A particle in a polyiamond of 28 triangles

·· ·· ▲A ·· ▲B ·· ▲C ·· ··
▼D ▲E ▼F ▲G ▼H ▲I ▼J ▲K ▼L
▲M ▼N ▲O ▼P ▲Q ▼R ▲S ▼T ··
▼U ▲V ▼W ▲X ▼Y ▲Z ·· ·· ··
·· ·· ·· ·· ·· ▼a ▲b ·· ··

These equilateral triangles of side 1 are joined along their common edges. Bound the lowest eigenvalue λ₁ of the continuum −∇² with hard walls. Which corners limit the accuracy?

Bounds are rounded outwards (lower ones down, upper ones up), and the tabulated levels μ are rounded down. Gaps come from the printed bounds.

The area is 7√3, so Faber–Krahn gives λ₁ ≥ 1.498. Along the three lattice directions, chord lengths ℓ are at most (5, 5, 4) in G; (5, 4, 4) in P and Q; (5, 5, 3) in F. Each chord costs at least π²/ℓ², |∇ψ|² is 2/3 of the three squared derivatives' sum, and no triangle, listed or not, has a smaller Σ1/ℓ² than the first, so λ₁ ≥ (2π²/3)(1/25 + 1/25 + 1/16) ≥ 0.9376.

Crouzeix–Raviart functions are linear on each triangle and match only at edge midpoints. Their lowest level μ obeys μu = 16u − 4s, where s sums u over the other edges of an edge's two triangles. By Collatz–Wielandt, the largest s/u for any positive u on the 32 inner edges bounds μ from below:

edge | u | s | s/u ≤
AF | 36 | 55 + 73 = 128 | 3.556
BH | 41 | 77 + 68 = 145 | 3.537
CJ | 24 | 54 + 31 = 85 | 3.542
DE | 31 | 55 + 55 = 110 | 3.549
EF | 55 | 36 + 31 + 55 + 73 = 195 | 3.546
EN | 55 | 31 + 55 + 40 + 70 = 196 | 3.564
FG | 73 | 36 + 55 + 77 + 93 = 261 | 3.576
GH | 77 | 41 + 73 + 93 + 68 = 275 | 3.572
GP | 93 | 73 + 77 + 90 + 92 = 332 | 3.570
HI | 68 | 41 + 77 + 54 + 69 = 241 | 3.545
IJ | 54 | 24 + 68 + 69 + 31 = 192 | 3.556
IR | 69 | 68 + 54 + 77 + 46 = 245 | 3.551
JK | 31 | 24 + 54 + 14 + 18 = 110 | 3.549
KL | 14 | 31 + 18 = 49 | 3.500
KT | 18 | 31 + 14 + 18 = 63 | 3.500
MN | 40 | 55 + 16 + 70 = 141 | 3.525
MU | 16 | 40 + 14 = 54 | 3.375
NO | 70 | 55 + 40 + 90 + 65 = 250 | 3.572
OP | 90 | 93 + 70 + 65 + 92 = 320 | 3.556
OW | 65 | 70 + 90 + 33 + 39 = 232 | 3.570
PQ | 92 | 93 + 90 + 77 + 68 = 328 | 3.566
QR | 77 | 69 + 92 + 68 + 46 = 275 | 3.572
QY | 68 | 92 + 77 + 40 + 34 = 243 | 3.574
RS | 46 | 69 + 77 + 18 = 164 | 3.566
ST | 18 | 18 + 46 = 64 | 3.556
UV | 14 | 16 + 33 = 49 | 3.500
VW | 33 | 65 + 14 + 39 = 118 | 3.576
WX | 39 | 65 + 33 + 40 = 138 | 3.539
XY | 40 | 68 + 39 + 34 = 141 | 3.525
YZ | 34 | 68 + 40 + 11 = 119 | 3.500
Za | 11 | 34 + 4 = 38 | 3.455
ab | 4 | 11 | 2.750

So μ ≥ 16 − 4×118/33 = 56/33, from VW. Liu's bound 1/λ₁ ≤ 1/μ + (0.1893h)² allows for what such functions miss on triangles of side h. With h = 1 it gives λ₁ ≥ 1.599. From above, take a continuous piecewise linear ψ with these values on the lattice with h = 1/2, where dots lie on the wall:

             ·       ·       ·
           ·   ·   ·   ·   ·   ·
 ·   ·   ·   4   ·   4   ·   2   ·   ·   ·
   ·   4   9  12  12  10   7   4   1   ·
     ·  11  17  19  16  11   7   3   ·
   ·   8  16  20  19  13   7   3   ·
 ·   5  11  16  16  12   ·   ·   ·
   ·   5   8   9   8   4   ·
     ·   ·   ·   ·   ·   1   ·
                       ·   0   ·
                         ·   ·   ·

With Σψ² = 4154 and Σψψ′ = 10637 over neighbouring pairs, λ₁ ≤ 32(12462 − 10637)/(12462 + 10637) ≤ 2.529. On finer meshes, the same two methods give:

h | edges | μ | lower | upper | gap/upper | time
1/2 | 148 | 2.0546 | 2.017 | 2.519 | 20% | 8 ms
1/4 | 632 | 2.172 | 2.161 | 2.347 | 7.9% | 20 ms
1/8 | 2608 | 2.2189 | 2.216 | 2.289 | 3.2% | 40 ms
1/16 | 10592 | 2.238 | 2.237 | 2.267 | 1.3% | 0.4 s (also bounding λ₂ to λ₅)

The finest mesh also proves λ₂ ≥ ρ = 4.31. For a normalized trial state u of energy Λ < ρ and a field σ with div σ = −Λu, let η² = ∫|σ − ∇u|². Lehmann–Goerisch gives 1/λ₁ ≤ 1/Λ + ρη²/(Λ²(ρ − Λ)).

degree | triangles | η² | lower | upper Λ | gap/upper | time
2 | 112 | 0.054 | 2.18 | 2.29 | 4.8% | 10 ms
4 | 112 | 0.014 | 2.231 | 2.261 | 1.3% | 20 ms
2 | 252, graded | 0.0074 | 2.242 | 2.2583 | 0.72% | 20 ms
4 | 392, graded | 6.5×10⁻⁵ | 2.25167 | 2.251815 | 0.0064% | 50 ms

At a corner of angle θ, ψ grows as r to the power 180°/θ. With degree 4 and no grading, the small triangles that touch singular corners hold these shares of η²:

corner shared by | angle | exponent | share
QRSYZ | 300° | 3/5 | 38.2%
ABFGH | 300° | 3/5 | 34.6%
BCHIJ | 300° | 3/5 | 19.1%
DEMN | 240° | 3/4 | 3.5%
ADEF | 240° | 3/4 | 2.5%
XYZa | 240° | 3/4 | 1.2%
CJKL | 240° | 3/4 | 0.5%
the other four together | – | – | 0.1%

The rest of the mesh holds 0.3%.